Casimir bounds for V₁₀Cr₂ as a 12-site fragment of the honeycomb lattice

Sites 1, 2, 4…9, 11, 12 are V⁴⁺ (s = 1/2); sites 3, 10 are Cr³⁺ (s = 3/2). H = Σ J Sᵢ·Sⱼ over 11 bonds (model values, cm⁻¹):
J = 60 on 5–8
J = 40 on 5–6, 7–8
J = 30 on 2–3, 3–5, 8–10, 10–11
J = 20 on 1–2, 4–6, 7–9, 11–12
Bound E₀, the lowest of its 16,384 energies, by splitting H into solvable pieces.

Bounds are rounded outwards (lower ones down, upper ones up). Gaps, the slack and its shares come from the printed numbers.

If H is a sum of pieces, E₀ is at least the sum of their lowest eigenvalues. S(A) sums the spins on the sites A, so S(A)² = Σ s(s+1) + 2Σ Sᵢ·Sⱼ. Two such spins of sizes a and b, coupled to c (written a ⊗ b → c), have S(A)·S(B) = [c(c+1) − a(a+1) − b(b+1)]/2. Images are under (1 12)(2 11)(3 10)(4 9)(5 8)(6 7).

Minimizing each bond, E₀ ≥ −4×20×(1/2)×(1/2 + 1) − 4×30×(1/2)×(3/2 + 1) − 2×40×(1/2)×(1/2 + 1) − 60×(1/2)×(1/2 + 1) = −315. That would need S₅·S(3,6,8) = −1.25 − 2×0.75 = −2.75, below its minimum −1.75.

A star is a site with some of its neighbours. A linear program shares the couplings among stars:
  20 S₅·S(3,6,8) ≥ −20×(1/2)×(5/2 + 1) = −35; likewise S₈·S(5,7,10)
  20 S₂·S(1,3) ≥ −20×(1/2)×(2 + 1) = −30; likewise S₁₁·S(10,12)
  10 S₅·S(3,8) ≥ −10×(1/2)×(2 + 1) = −15; likewise S₈·S(5,10)
  20 S₆·S(4,5) ≥ −20×(1/2)×(1 + 1) = −20; likewise S₇·S(8,9)
  10 S₂·S₃ ≥ −10×(1/2)×(3/2 + 1) = −12.5; likewise S₁₀·S₁₁
Pairs in several pieces get their full J: 20 + 10 = 30 on 2–3, 3–5; 2×20 = 40 on 5–6; 2×20 + 2×10 = 60 on 5–8 (and pairs equivalent by symmetry). So E₀ ≥ −2×35 − 2×30 − 2×15 − 2×20 − 2×12.5 = −225.

Any state's mean energy bounds E₀ from above. A collinear state with 2, 4, 5, 7, 10, 12 down satisfies every bond and gives −4×22.5 − 15 − 2×10 − 4×5 = −145. In a coupled state Sᵢ acts as gᵢS(A) (projection theorem), with g = 1 at first. Joining A to B adds the energy K times the product S(A)·S(B), where K = Σ J gᵢgⱼ over the bonds between them:
  Align S(1,3) to 2: g = 1/4 for s = 1/2 and 3/4 for s = 3/2.
  Align S(10,12) to 2: g = 1/4 for s = 1/2 and 3/4 for s = 3/2.
  S(10,12) with S₁₁, 2 ⊗ 1/2 → 3/2: product (3.75 − 6 − 0.75)/2 = −1.5, K = 30×(3/4) + 20×(1/4) = 27.5, energy −41.25; g scales by (6 − 1.5)/3.75 = 6/5 and −1/5.
  S₇ with S(10,11,12), 1/2 ⊗ 3/2 → 2: product (6 − 0.75 − 3.75)/2 = 0.75, K = 0, energy 0; g scales by (0.75 + 0.75)/6 = 1/4 and 3/4.
  S(1,3) with S₂, 2 ⊗ 1/2 → 3/2: product (3.75 − 6 − 0.75)/2 = −1.5, K = 20×(1/4) + 30×(3/4) = 27.5, energy −41.25; g scales by (6 − 1.5)/3.75 = 6/5 and −1/5.
  S(7,10,11,12) with S₉, 2 ⊗ 1/2 → 3/2: product (3.75 − 6 − 0.75)/2 = −1.5, K = 20×(1/4) = 5, energy −7.5; g scales by (6 − 1.5)/3.75 = 6/5 and −1/5.
  S₅ with S(7,9,10,11,12), 1/2 ⊗ 3/2 → 2: product (6 − 0.75 − 3.75)/2 = 0.75, K = 0, energy 0; g scales by (0.75 + 0.75)/6 = 1/4 and 3/4.
  S(1,2,3) with S₆, 3/2 ⊗ 1/2 → 2: product (6 − 3.75 − 0.75)/2 = 0.75, K = 0, energy 0; g scales by (3.75 + 0.75)/6 = 3/4 and 1/4.
  S(5,7,9,10,11,12) with S₈, 2 ⊗ 1/2 → 3/2: product (3.75 − 6 − 0.75)/2 = −1.5, K = 60×(1/4) + 40×(9/40) + 30×(243/400) = 42.225, energy −63.3375; g scales by (6 − 1.5)/3.75 = 6/5 and −1/5.
  S₄ with S(5,7…12), 1/2 ⊗ 3/2 → 2: product (6 − 0.75 − 3.75)/2 = 0.75, K = 0, energy 0; g scales by (0.75 + 0.75)/6 = 1/4 and 3/4.
  S(1,2,3,6) with S(4,5,7…12), 2 ⊗ 2 → 0: product (0 − 6 − 6)/2 = −6, K = 30×(9/40)×(27/40) + 20×(1/4)×(1/4) + 40×(9/40)×(1/4) = 1289/160, energy −48.3375.
So E₀ ≤ −2×41.25 − 7.5 − 63.3375 − 48.3375 = −201.675, with S = 0.

method | certified E₀ | relative gap to −211.81
11 bonds | ≥ −315.00 | 49%
+ 14 stars | ≥ −225.00 | 6.2%
+ mixtures of S(A)², S(B)², S(A)·S(B) on pairs, ≤ 6 connected sites, stars or bicliques (0.2 s) | ≥ −225.00 | 6.2%
SDP, ⟨O†O⟩ ≥ 0 for O linear in the spins (36 moments, <0.1 s) | ≥ −366.25 | 73%
SDP, O quadratic (857 moments, 0.9 s) | ≥ −212.59 | 0.37%
collinear | ≤ −145.00 | 32%
coupled | ≤ −201.67 | 4.8%
diagonalization (blocks ≤ 736, 0.3 s) | −211.82 to −211.81 | 0

Uncertified ⟨Sᵢ·Sⱼ⟩, averaged over images, in the ground state (coupled state in brackets): −0.30 (−0.38) on 1–2, −1.17 (−1.13) on 2–3, −1.03 (−0.91) on 3–5, −0.61 (−0.38) on 4–6, −0.29 (−0.34) on 5–6, −0.32 (−0.38) on 5–8. The last split's slack, −211.81 + 225 = 13.19, divides among its pieces by how far their means in that state (from unrounded correlations) exceed their minima:
piece | mean | minimum | share with images
20 S₅·S(3,6,8) | −32.95 | −35 | 31%
20 S₆·S(4,5) | −18.13 | −20 | 28%
10 S₅·S(3,8) | −13.55 | −15 | 22%
10 S₂·S₃ | −11.74 | −12.5 | 12%
20 S₂·S(1,3) | −29.55 | −30 | 7%

Diagonalization finds S = 0 for the ground state. It puts other total spins, led by 1, above −210.41, so at least 1.4 cm⁻¹ higher.